Bounds on the magnetization curve of the spin-1 Heisenberg antiferromagnet on a planar tiling (3¹²; 3².4.3².4; 3².4²; 4³), J = (1, 3/4, 1, 1)

Spins 1 sit on an infinite planar tiling with the polygons (3¹²; 3².4.3².4; 3².4²; 4³) around its vertices. Its 2D cell has twelve sites (A, B1 to B3, C1 to C6, D1, D2), and B1(−1,1) is B1 shifted by (−1,1) cells. Each cell's 30 bonds form four symmetry classes:
class 1, J₁ = 1: A–B1, A–B1(−1,1), A–B2, A–B2(0,1), A–B3, A–B3(−1,0) (making a connected net)
class 2, J₂ = 3/4: B1–C1, B1–C2, B1–C5, B1–C6(0,−1), B2–C2, B2–C3(0,−1), B2–C4(−1,0), B2–C5(−1,0), B3–C1, B3–C3, B3–C4, B3–C6 (making a connected net)
class 3, J₃ = 1: C1–D1, C2–D2(0,−1), C3–D2, C4–D1, C5–D1, C6–D2 (making three-arm stars)
class 4, J₄ = 1: A–C1, A–C2, A–C3, A–C4(−1,0), A–C5(−1,1), A–C6(−1,0) (making six-arm stars)
H = Σ J Sᵢ·Sⱼ − h Σ Sᶻᵢ counts each bond once, with ħ = 1. Bound the ground-state energy per site e at every h ≥ 0, and the field h* at which all spins become polarized.

Decimal bounds and ranges are rounded outwards (lower ends down, upper ends up), and the cone's coefficient of sin²θ up. Gaps and the trial energy's size come from the rounded bounds.

Let c₁, c₂, c₃, c₄ be the mean of ⟨S·S⟩ over each class, and m that of ⟨Sᶻ⟩, which by site letter is m = (1/12)m(A) + (1/4)m(B) + (1/2)m(C) + (1/6)m(D). Then e = (1/2)c₁ + (3/4)c₂ + (1/2)c₃ + (1/2)c₄ − hm. A piece with total spin T has Tᶻ ≤ T, so any rising line under its levels, plotted against T, is an operator inequality in Tᶻ. Averaged over the piece's symmetry copies, it holds for these means in any state. S₁, S₂, … are a piece's spins as listed, and a sum of spins shares its letter with its quantum number.

The bond A–B1 has levels −2, −1, 1 at T = 0, 1, 2, so c₁ ≥ max[−2, m(A) + m(B) − 2, 2m(A) + 2m(B) − 3].
The bond B1–C1 likewise gives c₂ ≥ max[−2, m(B) + m(C) − 2, 2m(B) + 2m(C) − 3].
The bond C1–D1 likewise gives c₃ ≥ max[−2, m(C) + m(D) − 2, 2m(C) + 2m(D) − 3].
The bond A–C1 likewise gives c₄ ≥ max[−2, m(A) + m(C) − 2, 2m(A) + 2m(C) − 3].
(a) On the triangle {A, B3, C1}, T = S₁+S₂+S₃ gives S₁·S₂ + S₁·S₃ + S₂·S₃ = (1/2)T(T+1) − 3. Its lowest level for each T is −3, −2, 0, 3 at T = 0, 1, 2, 3, and Tᶻ averages to m(A) + m(B) + m(C). So
  c₁ + c₂ + c₄ ≥ max[−3, m(A) + m(B) + m(C) − 3, 2m(A) + 2m(B) + 2m(C) − 4, 3m(A) + 3m(B) + 3m(C) − 6].
(b) On the bow tie {A, B1, C1, B2, C2}, K = S₂+S₃, L = S₄+S₅, M = K+L and T = S₁+M give S₁·M + S₄·S₅ + S₂·S₃ = (1/2)T(T+1) − (1/2)M(M+1) + (1/2)L(L+1) + (1/2)K(K+1) − 5. Its lowest level for each T is −5, −5, −4, −3, 1, 6 at T = 0, 1, 2, 3, 4, 5, and Tᶻ averages to m(A) + 2m(B) + 2m(C). So
  2c₁ + 2c₂ + 2c₄ ≥ max[−5, m(A) + 2m(B) + 2m(C) − 6, 4m(A) + 8m(B) + 8m(C) − 15, 5m(A) + 10m(B) + 10m(C) − 19].
(c) On the three-arm star {D1, C1, C4, C5}, K = S₂+S₃+S₄ and T = S₁+K give S₁·K = (1/2)T(T+1) − (1/2)K(K+1) − 1. Its lowest level for each T is −2, −3, −4, −1, 3 at T = 0, 1, 2, 3, 4, and Tᶻ averages to 3m(C) + m(D). So
  3c₃ ≥ max[−4, 9m(C) + 3m(D) − 10, 12m(C) + 4m(D) − 13].

Minimizing e under these, with c₁ ≤ 1, c₂ ≤ 1, c₃ ≤ 1, c₄ ≤ 1, |m(A)| ≤ 1, |m(B)| ≤ 1, |m(C)| ≤ 1 and |m(D)| ≤ 1, gives a broken line:
h | optimal c₁, c₂, c₃, c₄ | optimal m(A), m(B), m(C), m(D) | e ≥
0 to 3/2 | 1/6, −2, −4/3, −2/3 | 1/2, −2/3, 2/3, 0 | −29/12 − (5/24)h
3/2 to 3 | 1/3, −3/2, −4/3, −4/3 | 0, −1/6, 2/3, 0 | −55/24 − (7/24)h
3 to 30/7 | 1/3, −1, −1, −4/3 | 0, 1/3, 2/3, 1/3 | −7/4 − (17/36)h
30/7 to 51/11 | −1/9, 1/3, −1, −16/9 | −4/9, 1, 2/3, 1/3 | −43/36 − (65/108)h
51/11 to 24/5 | −1/4, 1/2, −2/3, −7/4 | −1/2, 1, 3/4, 5/12 | −23/24 − (47/72)h
24/5 to 16/3 | −1/3, 1/2, −1/3, −5/3 | −1/2, 11/12, 5/6, 1/2 | −19/24 − (11/16)h
16/3 to 6 | −1/2, 1/2, 1, −3/2 | −1/2, 3/4, 1, 1 | −1/8 − (13/16)h
6 to 12 | −1/2, 1, 1, −2 | −1, 1, 1, 1 | −(5/6)h
12 to 15 | 1/2, 1, 1, −1 | 0, 1, 1, 1 | 1 − (11/12)h
above 15 | 1, 1, 1, 1 | 1, 1, 1, 1 | 9/4 − h
As e is concave in h, and its slope is at least −1, only the corners need proof, each by a positive combination of the inequalities. For example:
  h = 0: e = (1/4)c₂ + (1/2)(c₁ + c₂ + c₄) + (1/2)c₃ ≥ −1/2 − 5/4 − 2/3 = −29/12
  h = 24/5: e = (1/4)(c₂ − 2m(B) − 2m(C)) + (3/10)(c₃ − 2m(C) − 2m(D)) + (1/20)(c₁ + c₂ + c₄ − 2m(A) − 2m(B) − 2m(C)) + (1/5)(2c₁ + 2c₂ + 2c₄ − m(A) − 2m(B) − 2m(C)) + (1/20)(c₁ + c₂ + c₄ − 2m(A) − 4m(B) − 4m(C)) + (1/5)(c₃ − 3m(C) − m(D)) ≥ −3/4 − 9/10 − 1/5 − 6/5 − 3/8 − 2/3 = −491/120
  h = 15: e = (3/4)(−m(B)) + (7/2)(−m(C)) + (3/2)(−m(D)) + (1/4)(c₂ − 2m(B) − 2m(C)) + (1/2)(c₃ − 2m(C) − 2m(D)) + (1/4)(2c₁ + 2c₂ + 2c₄ − 5m(A) − 10m(B) − 10m(C)) ≥ −3/4 − 7/2 − 3/2 − 3/4 − 3/2 − 19/4 = −51/4

Trial states give upper bounds. In the cone state the spins have azimuth 0° at A, 110° at B1, 110° at B2, 110° at B3, 250° at C1, 250° at C2, 250° at C3, 250° at C4, 250° at C5, 250° at C6, 70° at D1, 70° at D2 in every cell, and one polar angle θ. So e ≤ −1.4165 sin²θ + (9/4) cos²θ − h cos θ, which is least at cos θ ≈ 0.1364 h, up to 1.
State 1 has A and D1 down and the rest up: c₁ = −1, c₂ = 1, c₃ = 0, c₄ = −1 and m = 2/3, so e ≤ −1/4 − (2/3)h.
State 2 has A down and the rest up: c₁ = −1, c₂ = 1, c₃ = 1, c₄ = −1 and m = 5/6, so e ≤ 1/4 − (5/6)h.
State 3 has all spins up: c₁ = 1, c₂ = 1, c₃ = 1, c₄ = 1 and m = 1, so e ≤ 9/4 − h.

The pieces are added one at a time below. Gaps are relative to 1.416, the size of the trial energy at h = 0. The last column is what the inequalities allow once e is at most the trial energy, before that is rounded.
h | e ≥ from bonds | with (a) | with (b) | with (c) | e ≤ | gap | m over its saturated value
0 | −4.500 | −3.000 | −2.750 | −2.417 | −1.416 (cone) | 71% | ≤ 0.56
2.5 | −4.500 | −3.375 | −3.146 | −3.021 | −1.916 (state 1) | 78% | ≤ 0.86
5 | −5.334 | −4.584 | −4.355 | −4.230 | −3.916 (state 2) | 22% | 0.37 to 0.87
7.5 | −7.000 | −6.500 | −6.250 | −6.250 | −6.000 (state 2) | 18% | 0.71 to 0.89
10 | −9.084 | −8.584 | −8.334 | −8.334 | −8.083 (state 2) | 18% | 0.77 to 0.94
12.5 | −11.209 | −10.709 | −10.459 | −10.459 | −10.250 (state 3) | 15% | 0.80 to 1.00

Above h = 15 the lower bound equals the polarized state's energy, so h* ≤ 15. The cone is lower than that state up to h = 7.333. Small tilts εu, with u = 9, −2, −2, −2, −1, −1, −1, −1, −1, −1, 0, 0 on A, B1, B2, B3, C1, C2, C3, C4, C5, C6, D1, D2, do better. As Σ(uᵢ − uⱼ)² is 726, 12, 6 and 600 by class, they change a cell's energy by ε²/2 times hΣSᵢuᵢ² − ΣJSᵢSⱼ(uᵢ − uⱼ)² = 99h − 1341, which is negative for h < 149/11. So 13.545 ≤ h* ≤ 15.000.